Size consistency of a 2-RDM bound: 4 electrons in 4 orbitals of triplet propadienone with its C2–C3 bond stretched to 2.20 Å, far from a copy

A. Triplet propadienone (C₃H₂O, SMILES C=C=C=O, with its heavy atoms numbered from the left), with its C2–C3 bond stretched from 1.27 to 2.20 Å. It lies in the yz plane. Bond lengths in Å: C1–C2 1.33; C3–O 1.19. We keep 4 electrons in 4 localized ROHF/6-31G* orbitals of the triplet, and freeze the other 24. Filled in the mean field: 1 = πx(C1–C2). Half filled: 2 = py(C2), 3 = πx*(C3–O). Empty: 4 = πx*(C1–C2).

B is a copy of A, with orbitals 5, 6, 7 and 8.

H = Σ h_pq E_pq + ½ Σ (pq|rs)(E_pq E_rs − δ_qr E_ps), where E_pq = a_p†a_q + b_p†b_q, and a and b annihilate up and down electrons. Our bounds are for this finite model, defined by these rounded integrals, with h_pq = h_qp, (pq|rs) = (qp|rs) = (rs|pq) and all others zero. All energies are in millihartree.
h11 = −1494, h22 = −1461, h33 = −857, h44 = −1204, h55 = −1494, h66 = −1461, h77 = −857, h88 = −1204, h13 = −6, h14 = 133, h34 = 81, h57 = −6, h58 = 133, h78 = 81
(11|11) = 464, (11|22) = 417, (11|33) = 183, (11|44) = 463, (22|22) = 551, (22|33) = 216, (22|44) = 430, (33|33) = 492, (33|44) = 201, (44|44) = 486, (55|55) = 464, (55|66) = 417, (55|77) = 183, (55|88) = 463, (66|66) = 551, (66|77) = 216, (66|88) = 430, (77|77) = 492, (77|88) = 201, (88|88) = 486
(12|12) = 15, (13|13) = 5, (14|14) = 136, (23|23) = 1, (24|24) = 16, (34|34) = 17, (56|56) = 15, (57|57) = 5, (58|58) = 136, (67|67) = 1, (68|68) = 16, (78|78) = 17
(11|13) = −16, (11|14) = −5, (11|34) = −39, (22|13) = 2, (22|14) = −100, (22|34) = −25, (33|13) = 20, (33|14) = −32, (33|34) = 56, (44|13) = −14, (44|14) = −8, (44|34) = −39, (55|57) = −16, (55|58) = −5, (55|78) = −39, (66|57) = 2, (66|58) = −100, (66|78) = −25, (77|57) = 20, (77|58) = −32, (77|78) = 56, (88|57) = −14, (88|58) = −8, (88|78) = −39
(12|23) = 1, (12|24) = −14, (13|14) = −21, (13|34) = 6, (14|34) = −11, (23|24) = −2, (56|67) = 1, (56|68) = −14, (57|58) = −21, (57|78) = 6, (58|78) = −11, (67|68) = −2

A and B are so far apart that they don't interact, but we treat them as one system, so N = 8. Does the error of a lower bound add over the two, and how cheaply can we bound the energy E of the lowest singlet to within 0.3, using no density matrix that covers a whole molecule? The variational 2-RDM (two-electron reduced density matrix) lower bound, or bootstrap, is a semidefinite program. Its unknowns are the one- and two-body moments (expectation values), and it minimizes ⟨H⟩ under conditions that the true state meets. The moments that it finds, the minimizer, need not be those of any state. They can be taken real, and averaged over spin rotations, the changes of orbitals' signs that leave H unchanged and a common phase of A's orbitals. We start with the sum rules ⟨N⟩ = 8, ⟨E_pq N⟩ = 8⟨E_pq⟩ and ⟨S²⟩ = 0, and with ⟨O†O⟩ ≥ 0 for every O that removes two electrons (the P condition), adds two (Q) or moves one (G). At each step we try further conditions, going on to larger ones, up to a limit, if none gains much. We shortlist them by their results, and from that list keep the cheapest that meets the target, or else the cheapest that gains at least nine tenths as much as the best.

For orbital 1, say, n1 = E11, m1 = 2 − n1, q1 = n1 − 1, S1 is its spin, and s1 projects on single occupation. A configuration lists the number of electrons in each orbital. The upper bound comes from a trial state, here the lowest singlet eigenvector, at −6955.622. Its main configurations, with their weights rounded down, are 21102110 90.1%, 01122110 3.8%, 21100112 3.8%, 11112110 0.69%, 21101111 0.69%, 01212110 0.17%. Numbers are computed in floating point unless they are called proved. Proved bounds are rounded outwards. Unproved energies and gains can be off by 1 in their last digit, as we round them so that they add up. Working uses the printed numbers, an expectation value given without working uses the unrounded moments, and a 0 may be a small number rounded.

The best way to share the electrons is A with 4 electrons and spin 1, at −3477.811, and B with 4 electrons and spin 1, at −3477.811. On each alone, P, Q and G leave gaps of 1.985 and 1.985, which add up to 3.970. H has no terms that link A and B, so equally good minimizers can differ in the moments that do, and a difference or violation there may cost no energy.

Step 1. P, Q and G give −6960.467, which leaves a gap of 4.845. We show a few of the moments, rounded, in units of 10⁻⁴. We mostly pick ones that differ a lot from the trial state's, or that a test below depends on.
moment | meaning | trial state | minimizer
S1·S2 | spin correlation of πx(C1–C2) of A and py(C2) of A | −28 | 106
S1·S3 | spin correlation of πx(C1–C2) of A and πx*(C3–O) of A | 18 | −300
S2·S3 | spin correlation of py(C2) of A and πx*(C3–O) of A | 2441 | −1968
S3·S4 | spin correlation of πx*(C3–O) of A and πx*(C1–C2) of A | 18 | −387
S6·S7 | spin correlation of py(C2) of B and πx*(C3–O) of B | 2441 | −1968
E43 | an electron from πx*(C3–O) of A to πx*(C1–C2) of A | 2 | −252
E87 | an electron from πx*(C3–O) of B to πx*(C1–C2) of B | 2 | −252
Against the trial state, the minimizer changes the terms of H that move no electrons by +17.18. Among the others, it saves most on moving an electron from πx*(C3–O) of A to πx*(C1–C2) of A (−4.41), then an electron from πx*(C3–O) of B to πx*(C1–C2) of B (−4.41), then an electron from πx(C1–C2) of A to πx*(C1–C2) of A (−2.91).

From the trial state to the minimizer, A's mean number of electrons goes 4.0000 → 4.0000, its variance 0.0000 → 0.0006 and its squared spin 2.0000 → 1.0127. A's energy changes by −2.4225, and B's by −2.4225.

At each step we separately build a bound on each molecule's own energy, and may reserve a numbered test for one of them, even if other kinds of test promise more. To find the other numbered tests, we scan thousands of simple inequalities at the minimizer, and pick a few that it breaks, favouring short ones with a large estimated gain.

(1) W = S1·S3 − 3 S1·S2 vanishes unless πx(C1–C2) of A has an unpaired electron. If only orbital 3 has one too, W ≥ −¾, and if only 2 has, W ≥ −¾. If both have, W is −½ in the quartet and ½ ± ½√13 in the doublets. So, rounding down, W ≥ −(11/8) s1.
⟨(11/8) s1 + S1·S3 − 3 S1·S2⟩ = (11/8)(72) + (−300) − 3(106) = −519, which is impossible. The trial state gives 209. Mixing in 519/728 ≈ 71% of the trial state would repair it, so alone it can close at most that much of the gap.

(2) The spin of πx*(C3–O) of A can couple to πx*(C1–C2) of A only while that holds one electron, and S3·S4 is −¾ in a singlet and ¼ in a triplet. So S3·S4 ≥ −¾ s4.
⟨¾ s4 + S3·S4⟩ = ¾(74) + (−387) = −331.5, which is impossible. The trial state gives 87. So alone it can close at most 331.5/418.5 ≈ 79% of the gap.

(3) Let F be the part of H on molecule B.
Diagonalizing it for each number of electrons and spin that can occur there, and rounding down to eighths, shows that F is at least: (0, 0) 0, (1, ½) −1547.625, (2, 0) −2602.625, (2, 1) −2560.625, (3, ½) −3204.375, (3, 3/2) −3056.625, (4, 0) −3477.5, (4, 1) −3477.875, (4, 2) −3296, (5, ½) −3374.375, (5, 3/2) −3264.25, (6, 0) −2970, (6, 1) −2858.25, (7, ½) −2125.625, (8, 0) −779.
With X = n5 + n6 + n7 + n8 − 4, it follows that F ≥ L = −3478.625 − 92 X + 173 X². This is a subsystem constraint.
As plain numbers, the minimizer has ⟨F⟩ = −3480.23, ⟨X⟩ = 0 and ⟨X²⟩ = 0.0006, so ⟨F − L⟩ = −3480.23 + 3478.625 + 92(0) − 173(0.0006) ≈ −1.71, which is impossible. The trial state gives 0.81. So alone it can close at most 1.71/2.52 ≈ 68% of the gap.

Erdahl's T1 condition is ⟨O†O + OO†⟩ ≥ 0 for any sum O of products of three annihilators. The three-body terms cancel. T2 is like T1, but for products of a creator followed by two annihilators. Braces limit O to some orbitals. Three sets in braces give the orbitals for each of O's three factors. Doublet or quartet limits O to that spin. We can ask that a few orbitals have a positive reduced density matrix, with only the electron numbers and spins that the other orbitals can complete. Its higher moments are new unknowns, shared with any other condition on those orbitals. The Brillouin conditions are ⟨[H, E_pq]⟩ = 0, which holds in any eigenstate.
A condition's cost is its number of Lagrange multipliers: one for an equation or inequality, and r(r + 1)/2 for each spin block with r rows, which makes 6304 for P, Q and G. Its least eigenvalue is that of its matrix at the current minimizer, in the moments' units, with a row for each distinct product of operators. Its gain is the rise in the bound when we add it and solve again. A density matrix has a row for each allowed state. Higher moments are chosen to make the least eigenvalue as large as possible, even where kept conditions share them.
We usually include T1 or T2 on one whole molecule, drawn at random. To search for good orbitals for another condition, we estimate the gains of many choices, solve with up to three of the most promising, and list the best. Other candidates may just take the orbitals of a numbered test. In all we solve with 15 conditions, and list 11.
condition | cost | least eigenvalue | gain
(1) alone | 1 | – | 0.331
(3) alone | 1 | – | 1.346
(2) alone | 1 | – | 0.306
Brillouin conditions | 28 | – | 0.000
(2) for every choice of orbitals | 56 | – | 0.786
density matrix of {5,6,8} | 105 | −24 | 1.193
doublet T2 on {5,7,8}†{6}{5,7,8} | 171 | −297 | 1.400
quartet T1 on {1,2,3,4,6,8} | 210 | −214 | 0.955
T1 on {1,2,3,4} | 220 | −253 | 2.122
T2 on {1,2,4}†{1,4}{1,3,4} | 345 | −264 | 1.853
T2 on {5,6,7,8} | 2380 | −314 | 2.212
Nothing comes from the Brillouin conditions, since P, Q and G are the same in any orbitals, so that no rotation of the minimizer can lower its energy. We keep T1 on {1,2,3,4}, and the gap falls to 2.723.

Step 2.
moment | meaning | trial state | minimizer
S2·S3 | spin correlation of py(C2) of A and πx*(C3–O) of A | 2441 | −1439
S6·S7 | spin correlation of py(C2) of B and πx*(C3–O) of B | 2441 | −1109
S6·S8 | spin correlation of py(C2) of B and πx*(C1–C2) of B | −22 | 91
S7·S8 | spin correlation of πx*(C3–O) of B and πx*(C1–C2) of B | 18 | −380
E87 | an electron from πx*(C3–O) of B to πx*(C1–C2) of B | 2 | −231

A's mean number of electrons goes 4.0000 → 3.9996, its variance 0.0000 → 0.0003 and its squared spin 2.0000 → 1.1876. A's energy changes by −0.244, and B's by −2.479.

(4) W = S7·S8 − 3 S6·S8 vanishes unless πx*(C1–C2) of B has an unpaired electron. If only orbital 7 has one too, W ≥ −¾, and if only 6 has, W ≥ −¾. If both have, W is −½ in the quartet and ½ ± ½√13 in the doublets. So, rounding down, W ≥ −(11/8) s8.
⟨(11/8) s8 + S7·S8 − 3 S6·S8⟩ = (11/8)(71) + (−380) − 3(91) ≈ −555, which is impossible. The trial state gives 209.

(5) An odd number of electrons in πx*(C3–O) of B leaves a net spin. With Y = q7 and T = S7 + 2 S8, Y + 2Tz is odd, so its square is at least 1, and averaging over rotations gives 3Y² + 4T² ≥ 3.
⟨Y²⟩ = ⟨1 − s7⟩ = 10000 − 9912 = 88
⟨T²⟩ = ⟨¾ s7 + 3 s8 + 4 S7·S8⟩ = ¾(9912) + 3(71) + 4(−380) = 6127
⟨3Y² + 4T² − 3⟩ = 3(88) + 4(6127) − 30000 = −5228, which is impossible. The trial state gives 1392.

We solve with 13 conditions, and list 9.
condition | cost | least eigenvalue | gain
density matrix of {7,8} | 15 | −54 | 0.365
(5) for every choice of orbitals | 56 | – | 0.373
T1 on {5,6,7,8} | 220 | −254 | 2.034
doublet T2 on {5,7,8}†{5,6}{6,8} | 231 | −269 | 1.549
quartet T2 on {5,6,7,8} | 300 | −261 | 1.014
(4) for every choice of orbitals | 336 | – | 0.664
quartet T1 on {2,3,4,5,6,7,8} | 630 | −213 | 0.577
density matrix of {2,5,6,8} | 945 | −5.9 | 1.249
T2 on {5,6,7,8} | 2380 | −317 | 2.153
We keep T1 on {5,6,7,8}, and the gap falls to 0.689.

Step 3.
moment | meaning | trial state | minimizer
S2·S3 | spin correlation of py(C2) of A and πx*(C3–O) of A | 2441 | 1083
S3·S7 | spin correlation of πx*(C3–O) of A and πx*(C3–O) of B | −4958 | −4215
S6·S7 | spin correlation of py(C2) of B and πx*(C3–O) of B | 2441 | 1083
E41 | an electron from πx(C1–C2) of A to πx*(C1–C2) of A | −21 | −18
E85 | an electron from πx(C1–C2) of B to πx*(C1–C2) of B | −21 | −18

A's mean number of electrons goes 4.0000 → 4.0000, its variance 0.0000 → 0.0000 and its squared spin 2.0000 → 1.6983. A's energy changes by −0.3447, and B's by −0.3447.

T2′ extends T2 by letting each of its two squares add its own single annihilators, on any of the same orbitals, to O.
We solve with 16 conditions, and list 9.
condition | cost | least eigenvalue | gain
doublet T2 on {1,4,5,8}†{5,8}{4,5,8} | 528 | −26 | 0.000
quartet T1 on {1,2,3,4,5,6,7} | 630 | 0 | 0.000
density matrix of {2,5,7,8} | 945 | −0.07 | 0.027
T2′ on {5,6,7,8}†{5,6,8}{5,7,8} | 2380 | −23 | 0.356
T1 on {1,3,4,5,7,8} | 2695 | −0.02 | 0.000
T1 on {1,2,3,4,5,7,8} | 6958 | −0.02 | 0.000
T2′ on {1,4,5,6,8}†{4,5,8}{1,5,6,8} | 7140 | −84 | 0.000
T2′ on {3,5,6,7,8} | 10455 | −24 | 0.360
all of T1 | 15792 | −0.02 | 0.000
We keep T2′ on {5,6,7,8}†{5,6,8}{5,7,8}, and the gap falls to 0.333.

Step 4.
moment | meaning | trial state | minimizer
m1n8 | holes in πx(C1–C2) of A times electrons in πx*(C1–C2) of B | 86 | 627
n4n8 | electrons in πx*(C1–C2) of A times electrons in πx*(C1–C2) of B | 85 | 625
S6·S7 | spin correlation of py(C2) of B and πx*(C3–O) of B | 2441 | 2086
E41 | an electron from πx(C1–C2) of A to πx*(C1–C2) of A | −21 | −20
E43 | an electron from πx*(C3–O) of A to πx*(C1–C2) of A | 2 | −21
Against the trial state, the minimizer changes the terms of H that move no electrons by +1.83. Among the others, it saves most on moving an electron from πx(C1–C2) of A to πx*(C1–C2) of A (−0.74), then an electron from πx*(C3–O) of A to πx*(C1–C2) of A (−0.58), then a pair from πx(C1–C2) of A to πx*(C1–C2) of A (−0.44).

A's mean number of electrons goes 4.0000 → 4.0000, its variance 0.0000 → 0.0000 and its squared spin 2.0000 → 1.9229. A's energy changes by −0.336, and B's by +0.003.

We solve with 5 conditions, and list 4.
condition | cost | least eigenvalue | gain
Brillouin conditions | 28 | – | 0.000
density matrix of {1,3,4,8} | 945 | −1.2 | 0.027
T2 on {1,2,3,4} | 2380 | −11 | 0.187
T2′ on {3,5,6,7,8} | 10455 | −0.37 | 0.004
The last addition has cut the gain of T2′ on {3,5,6,7,8} from 0.360 to 0.004. We keep T2 on {1,2,3,4}, and the gap falls to 0.146.

In place of our additions, the density matrices of {1,2,3,4} and {5,6,7,8} would treat each molecule exactly, cost 1890 and leave 0.000. Since H conserves A's number of electrons, we could also fix it with further sum rules, and take the least of the bounds for all possible numbers. For those nearest the trial state's, P, Q and G alone then give −6580.136 for 3, −6960.294 for 4 and −6580.136 for 5.

Our four additions cost 5200, and meet the target. Leaving out each addition in turn would lose 0.054, 0.006, 0.359 and 0.187. So T1 on {5,6,7,8}, the costliest that the target can spare, could now be dropped, which would save 220 and leave a gap of 0.152. For comparison, P, Q and G would leave 0.689 with all of T1 at a cost of 15792, or 0.002 with all of T2′ at a cost of 164856.

For the conditions that we kept, the Lagrange multipliers write H as a constant plus terms with nonnegative expectation values (a sum-of-squares certificate, too long to print). Rounding them and the trial state, checking in exact arithmetic and rounding the result outwards proves −6955.769 ≤ E ≤ −6955.622.
Evaluating the certificate in the trial state shows where the remaining gap is, rounded so as to add up: 0.001 in P, 0.106 in G, 0.001 in T1 on {1,2,3,4}, 0.005 in T2′ on {5,6,7,8}†{5,6,8}{5,7,8} and 0.033 in T2 on {1,2,3,4}. The other conditions have under 0.001 each.